Weighted cluster bounds for the site-dependent Hubbard model on a two-dimensional net with hexagons, 10-rings and six sites per cell at n = 1/4

Spin-½ electrons move on an infinite two-dimensional lattice with sites A, B, C, D, E and F in each cell. Each cell's bonds, with the far end's cell offset in brackets, are of six types:
  α: A–E
  β: B–C, C–B(1,0)
  γ: B–E
  δ: B–F
  ζ: D–E, E–D(1,0)
  θ: F–A(1,1)
Coordination numbers are 2 for A, C, D and F, and 4 for B and E.

  H = −Σ_bonds t T_ij + Σ_sites U d_i,

with T_ij = Σ_σ (c†_iσ c_jσ + h.c.), n_i = n_i↑ + n_i↓ and d_i = n_i↑ n_i↓. Here t = 1; U = 4 on A, B and D; U = −4 on C, E and F. There are n = 1/4 electrons per site, or 3/2 per cell, and e is the ground-state energy per site. How well do clusters of 2 to 8 sites, and stars, bound e from below?

Bounds are rounded outwards (lower ones down, upper ones up), and levels are rounded down unless marked “about”; a tiny safety margin can shift even round values. Unless stated otherwise, gaps and percentages come from the printed numbers.

Single bonds. Sharing each site's terms equally among its bonds writes H − μ Σ n_i, with μ = −3.6, as a sum of two-site operators h.
  α, 1 per cell (1 = A, 2 = E): h = −T_12 + 2 d_1 − d_2 + 1.8 n_1 + 0.9 n_2. Its lowest level, with two electrons, is −0.0389.
  β, 2 per cell (1 = B, 2 = C): h = −T_12 + d_1 − 2 d_2 + 0.9 n_1 + 1.8 n_2. Its lowest level, with no electrons, is 0.
  γ, 1 per cell (1 = B, 2 = E): h = −T_12 + d_1 − d_2 + 0.9(n_1 + n_2). Its lowest level, with two electrons, is 1.8 − √5 ≥ −0.4361.
  δ, 1 per cell (1 = B, 2 = F): the same h as β.
  ζ, 2 per cell (1 = D, 2 = E): the same h as α.
  θ, 1 per cell (1 = F, 2 = A): h = −T_12 − 2 d_1 + 2 d_2 + 1.8(n_1 + n_2). Its lowest level, with no electrons, is 0.
A cell has ⟨Σ n_i⟩ = 1.5, so e ≥ [−0.0389 + 2 × (0) − 0.4361 + 0 + 2 × (−0.0389) + 0 − 3.6 × 1.5]/6 ≥ −0.9922.

Stars. Give each site its own terms, with μ = −2.5, and half of each of its bonds. Its neighbours then enter through a single orbital 2, with hopping ½√(Σt²).
  A: Σt² = 2 × 1², so h = −√0.5 T_12 + 4 d_1 + 2.5 n_1, with lowest level −0.3629 at N = 2.
  B: Σt² = 4 × 1², so h = −T_12 + 4 d_1 + 2.5 n_1, with lowest level −0.6741 at N = 2.
  C: Σt² = 2 × 1², so h = −√0.5 T_12 − 4 d_1 + 2.5 n_1, with lowest level −0.4442 at N = 2.
  D: Σt² = 2 × 1², so h = −√0.5 T_12 + 4 d_1 + 2.5 n_1, with lowest level −0.3629 at N = 2.
  E: Σt² = 4 × 1², so h = −T_12 − 4 d_1 + 2.5 n_1, with lowest level −0.8697 at N = 2.
  F: Σt² = 2 × 1², so h = −√0.5 T_12 − 4 d_1 + 2.5 n_1, with lowest level −0.4442 at N = 2.
So e ≥ [−0.3629 − 0.6741 − 0.4442 − 0.3629 − 0.8697 − 0.4442 − 2.5 × 1.5]/6 ≥ −1.1514.

Upper bounds come from trial states. Uncorrelated sites, filled at random so as to minimize just the on-site terms, have energy −0.5. A BCS state (on-site pair amplitudes up to 0.34) gives e ≤ −0.7314. Separate strips holding 29/32 of the bonds, in matrix-product states of bond dimension 120, give e ≤ −0.7338. A gap is the distance from a lower bound to −0.7338, relative to the energy −0.5 + 0.7338 = 0.2338 gained over the uncorrelated sites.

Anderson's clusters. Averaging a ground state over the lattice's symmetries keeps its energy and gives equivalent terms equal means. So if a cluster operator h has the same total coefficient, for each type of term, as one cell of H − μ Σ n_i, then 6e − 1.5μ = ⟨h⟩, which is at least the lowest level λ of h over all sectors of particle number and Sᶻ. Each bound has its own best μ, and a cluster's means refer to a mixture of the lowest states of h with the right density. Several clusters (I, II, …) may share h, and then their λ add. In equal sharing, each of them counts once for every symmetric copy that it has per cell. The table gives the lower bound on e when each total is shared equally, and when the shares are optimized. Sites are named by position, so B10 is site B of cell (1,0).
row | sites | shape | bonds | largest sector | equal weights | optimized | gap | seconds
(a) | A00 D00 E00; B00 C00 E00; B00 F00 A11 | path; path; path | 1α 1ζ; 1β 1γ; 1δ 1θ | 9 | −0.9784 | −0.8674 | 57% | 0.2
(b) | B00 C00 E00 D10; B00 F00 A11 E11 | path; path | 1β 1γ 1ζ; 1α 1δ 1θ | 36 | −0.9370 | −0.8521 | 51% | 0.2
(c) | A00 B00 C00 E00 D10; C00 B10 C10 F10 A21 | tree; tree | 1α 1β 1γ 1ζ; 2β 1δ 1θ | 100 | −0.8455 | −0.8388 | 45% | 0.3
(d) | B00 C00 F00 A11 E11; A00 B00 D00 E00 D10 | path; star | 1α 1β 1δ 1θ; 1α 1γ 2ζ | 100 | −1.0472 | −0.8269 | 40% | 0.3
(e) | A00 B00 C00 E00 F00 D10; C00 B10 C10 E10 F10 A21 | tree; tree | 1α 1β 1γ 1δ 1ζ; 2β 1γ 1δ 1θ | 400 | −0.9592 | −0.8357 | 44% | 0.9
(f) | B00 C00 E00 F00 A11 E11; F00 A11 B11 D11 E11 D21 | tree; tree | 1α 1β 1γ 1δ 1θ; 1α 1γ 2ζ 1θ | 400 | −1.0326 | −0.8223 | 38% | 0.8
(g) | A00 B00 C00 E00 F00 D10 A11 | tree | 1α 1β 1γ 1δ 1ζ 1θ | 1225 | −0.8521 | −0.8312 | 42% | 1
(h) | B00 C00 E00 F00 D10 A11 E11 | tree | 1α 1β 1γ 1δ 1ζ 1θ | 1225 | −0.9594 | −0.8412 | 46% | 1
(i) | C00 A10 B10 C10 D10 E10 F10 A21 | tree | 1α 2β 1γ 1δ 1ζ 1θ | 4900 | −0.8497 | −0.8287 | 41% | 8
(j) | B00 F00 C01 A11 B11 D11 E11 D21 | tree | 1α 1β 1γ 1δ 2ζ 1θ | 4900 | −0.8860 | −0.8126 | 34% | 8
With equal weights (d), (e), (f), (g), (h), (i) and (j) each lose to some smaller cluster. Optimized, (c) with 5 sites beats every equal-weight row.

Number the sites as listed, from 1. Row (a) has bonds α 13, ζ 23 in I, β 12, γ 13 in II and δ 12, θ 23 in III. Its optimized weights, at μ = −3.47, round to
  h on I = −T_13 − 2 T_23 + 2.86 d_1 + 4 d_2 − 3.17 d_3 + 2.7 n_1 + 3.47 n_2 + 2.64 n_3.
  h on II = −2 T_12 − T_13 + 3.41 d_1 − 4 d_2 − 0.83 d_3 + 3.01 n_1 + 3.47 n_2 + 0.83 n_3.
  h on III = −T_12 − T_23 + 1.14 d_3 + 0.59 d_1 − 4 d_2 + 0.77 n_3 + 0.46 n_1 + 3.47 n_2.
With 0, 1, 2, … electrons the lowest levels are about 0.000, 0.70, 0.004, 2.95, 7.46, 13.34, 21.31 on I; 0.000, 0.20, −0.002, 1.39, 1.59, 6.11, 13.20 on II; 0.000, −0.0004, −0.0005, 0.90, 2.24, 4.75, 7.13 on III. The proved minima give e ≥ [−0.0001 − 0.0017 − 0.0005 − 3.47 × 1.5]/6 ≥ −0.8679. A separate certificate, not shown, has less rounded coefficients, and its own minima over all particle numbers give −0.8674.

Row (b) has bonds β 12, γ 13, ζ 34 in I and α 34, δ 12, θ 23 in II. Its optimized weights, at μ = −3.41, round to
  h on I = −2 T_12 − T_13 − 2 T_34 + 3.44 d_1 − 4 d_2 + 4 d_4 − 3.82 d_3 + 2.88 n_1 + 3.41 n_2 + 3.41 n_4 + 2.99 n_3.
  h on II = −T_34 − T_12 − T_23 + 4 d_3 + 0.56 d_1 − 0.18 d_4 − 4 d_2 + 3.41 n_3 + 0.53 n_1 + 0.42 n_4 + 3.41 n_2.
The levels are about 0.000, 0.54, 0.007, 1.33, 1.27, 5.38, 10.06, 17.08, 25.00 on I; 0.000, 0.039, −0.003, 0.22, 0.66, 2.53, 4.11, 8.25, 15.92 on II. The proved minima give e ≥ [−0.0001 − 0.0026 − 3.41 × 1.5]/6 ≥ −0.8530. A separate certificate with less rounded coefficients gives −0.8521.

Row (c) has bonds α 14, β 23, γ 24, ζ 45 in I and β 12 23, δ 24, θ 45 in II. Its optimized weights, at μ = −3.355, round to
  h on I = −T_14 − 2 T_23 − T_24 − 2 T_45 + 2.314 d_1 + 3.089 d_2 − 4 d_3 + 4 d_5 − 4 d_4 + 2.631 n_1 + 2.848 n_2 + 3.355 n_3 + 3.355 n_5 + 3.355 n_4.
  h on II = −T_24 − T_45 + 1.686 d_5 + 0.911 d_2 − 4 d_4 + 0.724 n_5 + 0.507 n_2 + 3.355 n_4.
The levels are about 0.000, 0.48, −0.0002, 1.23, 1.16, 4.02, 8.10, 12.58, 17.88, 24.60, 32.49 on I; 0.000, 0.000, 0.000, 0.000, 0.000, 0.0002, 0.0002, 1.02, 2.55, 4.99, 7.77 on II. The proved minima give e ≥ [−0.0002 − 0.0001 − 3.355 × 1.5]/6 = −0.8388.

Row (g) has bonds α 14, β 23, γ 24, δ 25, ζ 46, θ 57. In its certificate, at μ = −3.32, h is the sum over rows of the coefficient times the average of the operators.
operators | equal share | mean at equal shares (uncertified) | optimized coefficient, rounded
d_i on A, total 4:
  d_1 | 1/2 | 0.01 | 1.81
  d_7 | 1/2 | 0.00001 | 2.19
n_i on A, total 3.32:
  n_1 | 1/2 | 0.16 | 2.95
  n_7 | 1/2 | 0.002 | 0.37
The terms that leave no choice add −T_14 − 2 T_23 − T_24 − T_25 − 2 T_46 − T_57 + 4 d_2 − 4 d_3 + 4 d_6 − 4 d_4 − 4 d_5 + 3.32 n_2 + 3.32 n_3 + 3.32 n_6 + 3.32 n_4 + 3.32 n_5.
The levels are about 0.000, −0.003, −0.009, 0.040, 0.69, 1.21, 2.18, 3.67, 6.50, 9.63, 13.84, 18.61, 23.93, 31.69, 39.84. The proved minimum gives e ≥ [−0.0091 − 3.32 × 1.5]/6 ≥ −0.8316. A separate certificate with less rounded coefficients gives −0.8312. Equal weights let ⟨n_1⟩ exceed ⟨n_7⟩ by 0.16, and the optimum brings both to about 0.07.

Reweighting (g) gains 0.0209, or 18% of its gap at equal weights. By the unrounded bounds of separate runs, reweighting only n_i gives over 99% of that gain and only d_i gives 11%.

The gap 0.0974 of (g) splits among the terms of H by the difference of their uncertified means:
term | coefficient per site | mean in the bound | in the best trial state | part of the gap
T_ij on α bonds | −1/6 | 0.50983 | 0.59076 | −0.013
T_ij on β bonds | −1/3 | 0.18687 | 0.06431 | 0.041
T_ij on γ bonds | −1/6 | 0.71078 | 0.67083 | 0.007
T_ij on δ bonds | −1/6 | 0.14119 | 0.07316 | 0.011
T_ij on ζ bonds | −1/3 | 0.84015 | 0.53503 | 0.102
T_ij on θ bonds | −1/6 | 0.10001 | 0.05626 | 0.007
d_i on A | 2/3 | 0.00129 | 0.00136 | 0.00005
d_i on B | 2/3 | 0.00535 | 0.00271 | −0.002
d_i on C | −2/3 | 0.01286 | 0.00324 | 0.006
d_i on D | 2/3 | 0.00799 | 0.00259 | −0.004
d_i on E | −2/3 | 0.36291 | 0.45427 | −0.061
d_i on F | −2/3 | 0.00667 | 0.00249 | 0.003

Result: −0.8126 ≤ e ≤ −0.7338, a gap of 34%. The lower bound comes from row (j), by a separate certificate that is not shown. The best mean-field energy found, −0.7314, is too high by 0.0024 to 0.0812.